Frustrating spins 3/2 on a 7-site fragment of the triangular lattice

All 7 sites have spin s = 3/2. H = Σ J Sᵢ·Sⱼ over 9 bonds:
J = 4 on 1–3, 2–5, 3–6, 5–7
J = 1 on 3–4, 4–5
J = x on 1–2, 1–4, 2–4
As x rises from 0, bound the first point x* at which the ground state's total spin changes.

Bounds are rounded outwards (lower ones down, upper ones up), and the intercepts and slopes of the states' lines are rounded up. Percentages come from the printed bounds.

Write H = A + xB. For x ≤ 0, Lieb–Mattis applies to the sublattices {1,2,4,6,7} and {3,5}, of spins 5×3/2 = 15/2 and 2×3/2 = 3, so S = 9/2. Let E be the lowest energy with S = 9/2, and F that of the other 10 sectors. Certified diagonalization (0.1 s) gives, at x = 0:
S | multiplets | energy ≥ | slope ⟨B⟩ ≤
1/2 | 210 | −47.202 | −3.337
3/2 | 364 | −48.636 | −1.734
5/2 | 426 | −49.582 | 0.275
7/2 | 400 | −50.477 | 2.776
9/2 | 315 | −51.337 | 5.752
11/2 | 210 | −40.012 | 6.118
13/2 | 119 | −28.290 | 5.720
15/2 | 56 | −13.196 | 6.304
The 3 sectors left out have energy ≥ 2.250.

Split B into solvable pieces, with S(…) summing spins:
  0.5 S(1,2,4)² ≥ 0.5×(1/2)×(3/2) = 0.375
Subtract the squares' s(s+1) terms, 1.5×3.75 = 5.625. So B ≥ 0.375 − 5.625 = −5.25. By Weyl, F ≥ −50.477 − 5.25x while E's state at x = 0 gives E ≤ −51.336 + 5.752x, so x* ≥ 0.859/11.002 ≥ 0.0780.

E and F are concave, so they lie above their chords and below their states' lines ⟨A⟩ + x⟨B⟩. The spin holds while one of E's lines is under F's chords, and has changed once one of F's lines is under E's chords. A coarse scan first finds the spin changed at x = 0.5, so start there.
x = 0.5: E ≥ −48.56 with line −51.219 + 5.321x, and F ≥ −49.739 (S = 5/2) with line −49.32 − 0.835x.
  −51.336 + 5.752x minus F's chord is −0.859 at 0 and 1.279 at 0.5, so x* ≥ 0.5×0.859/2.138 ≥ 0.20.
  S = 7/2's line from x = 0, −50.476 + 2.776x, minus E's chord is 0.861 at 0 and −0.528 at 0.5, so x* ≤ 0.5×0.861/1.389 ≤ 0.31.
x = 0.25: E ≥ −49.922 with line −51.312 + 5.565x, and F ≥ −49.864 (S = 7/2) with line −50.397 + 2.136x.
  [0, 0.25] is safe: at worst, at 0.25, −49.920 < −49.864.
  −51.312 + 5.565x minus F's chord is −0.05675 at 0.25 and 1.2095 at 0.5, so x* ≥ 0.25 + 0.25×0.05675/1.26625 ≥ 0.2612.
  −50.397 + 2.136x minus E's chord is 0.059 at 0.25 and −0.769 at 0.5, so x* ≤ 0.25 + 0.25×0.059/0.828 ≤ 0.2679.
x = 0.27: E ≥ −49.81 with line −51.3075 + 5.5469x, and F ≥ −49.8217 (S = 7/2) with line −50.3852 + 2.0876x.
  −51.3075 + 5.5469x minus F's chord is −0.056775 at 0.25 and 0.011863 at 0.27, so x* ≥ 0.25 + 0.02×0.056775/0.068638 ≥ 0.2665.
  −50.3852 + 2.0876x minus E's chord is 0.0587 at 0.25 and −0.011548 at 0.27, so x* ≤ 0.25 + 0.02×0.0587/0.070248 ≤ 0.2668.

So 0.2665 ≤ x* ≤ 0.2668. The width is 0.11% of the lower end, and Weyl's bound reached 29% of that end. To first order in x, S = 7/2 would cross at (−50.477 + 51.337)/(5.752 − 2.776) ≈ 0.289. Classical spins start to cant near 0.267. Further diagonalization finds a ground state with S = 7/2 at x = 0.268; S = 5/2 at x = 0.5; S = 3/2 at x = 1; S = 1/2 at x = 1.5, 2, 3, 5 and 10.